Spectral gap of a quantum graph with 14 vertices and 17 wires

The wires are AB, AC, AD, BC, BE, CH, DF, DJ, EG, EL, FH, FI, FK, HM, IJ, IK, JN of length 1. The Hamiltonian is −d²/dx², with ψ continuous and outgoing slopes that add up to zero at each vertex, so λ₁ = 0. Bound the gap λ₂. Does deleting a wire raise it or lower it?

Bounds are rounded outwards (lower ones down, upper ones up). Percentages and ratios come from the printed bounds.

Cutting BE, EG, EL, HM or JN disconnects the graph, so rearrangement compares it only with an interval of the same length 17 (Nicaise): λ₂ ≥ π²/289 ≥ 0.0341.

From above, take ψ linear on each wire, with A = 1, B = 5, C = 2, D = −3, E = 10, F = −4, G = 11, H = −1, I = −5, J = −5, K = −5, L = 11, M = −1, N = −6.

wire | ℓ | ∫ψ′² | ∫ψ | ∫ψ²
AB | 1 | 16 | 3 | 31/3
AC | 1 | 1 | 3/2 | 7/3
AD | 1 | 16 | −1 | 7/3
BC | 1 | 9 | 7/2 | 13
BE | 1 | 25 | 15/2 | 175/3
CH | 1 | 9 | 1/2 | 1
DF | 1 | 1 | −7/2 | 37/3
DJ | 1 | 4 | −4 | 49/3
EG | 1 | 1 | 21/2 | 331/3
EL | 1 | 1 | 21/2 | 331/3
FH | 1 | 9 | −5/2 | 7
FI | 1 | 1 | −9/2 | 61/3
FK | 1 | 1 | −9/2 | 61/3
HM | 1 | 0 | −1 | 1
IJ | 1 | 0 | −5 | 25
IK | 1 | 0 | −5 | 25
JN | 1 | 1 | −11/2 | 91/3
all | 17 | 95 | 1/2 | 1397/3

With its mean removed, λ₂ ≤ 95/(1397/3 − (1/2)²/17) = 19380/94993 ≤ 0.2041.

On all such functions, ∫ψ′² − 0.18∫ψ² has the diagonal (2.82, 2.82, 2.82, 2.82, 2.82, 3.76, 0.94, 2.82, 2.82, 2.82, 1.88, 0.94, 0.94, 0.94) and the off-diagonals −1.03 for ℓ = 1. Of its pivots 2.82, 2.44, 1.63, 2.17, 2.11, 3.26, 0.434, 1.40, 2.37, 1.32, −0.456, 0.794, 0.599, 0.233, one is negative, so these functions' gap exceeds 0.18. The rest of a general ψ vanishes at the vertices, adds its energy without a cross term, and costs at least π². By Cauchy–Schwarz, 1/λ₂ ≤ 1/0.18 + 1/π², so λ₂ ≥ 0.1767. Dividing the wires into equal elements, the same two arguments give:

length | nodes | lower | upper | width/upper | time
1 | 14 | 0.1973 | 0.2014 | 2.0% | 2 ms
1/2 | 31 | 0.19791 | 0.19892 | 0.51% | 3 ms
1/4 | 65 | 0.19804 | 0.19830 | 0.13% | 6 ms
1/8 | 133 | 0.198083 | 0.198146 | 0.032% | 20 ms

On a wire of length ℓ, a solution of energy k² is fixed by its end values, which allows an exact count. The number of levels below k² is Σ⌊kℓ/π⌋ plus the number of negative Gaussian pivots of the vertex matrix with diagonal Σ cot kℓ and off-diagonals −1/sin kℓ.

Here every kℓ is below π, so only the pivots count.

k | pivots, A to N | count
0.44507 | 6.29, 5.43, 3.57, 4.78, 4.61, 7.22, 0.921, 2.84, 5.21, 2.53, −2.25, 1.08, 1.11, 0.00024 | 1
0.44508 | 6.29, 5.43, 3.57, 4.78, 4.61, 7.22, 0.921, 2.84, 5.21, 2.53, −2.26, 1.08, 1.11, −7.5×10⁻⁵ | 2

The count alone gives 0.1980873 ≤ λ₂ ≤ 0.1980963, and its lower bound is 5.8 times the first one.

Deleting a wire removes both a connection and some length. The same count is repeated for each wire that lies on a loop.

deleted | trial ψ at its vertices | new λ₂ ≥ | new λ₂ ≤ | change of midpoint
AB | 1, 5 | 0.14855 | 0.14856 | −25%
AD | 1, −3 | 0.10210 | 0.10211 | −48%
BC | 5, 2 | 0.15571 | 0.15572 | −21%
CH | 2, −1 | 0.12485 | 0.12486 | −37%
FH | −4, −1 | 0.12937 | 0.12938 | −35%
DJ | −3, −5 | 0.16820 | 0.16821 | −15%
AC | 1, 2 | 0.19847 | 0.19848 | +0.19%
DF | −3, −4 | 0.19349 | 0.19350 | −2.3%
FI | −4, −5 | 0.20108 | 0.20109 | +1.5%
FK | −4, −5 | 0.20187 | 0.20188 | +1.9%
IJ | −5, −5 | 0.20873 | 0.20874 | +5.4%
IK | −5, −5 | 0.20945 | 0.20946 | +5.7%

Among these, the largest rise is 5.7%, for IK, and the largest fall is 48%, for AD.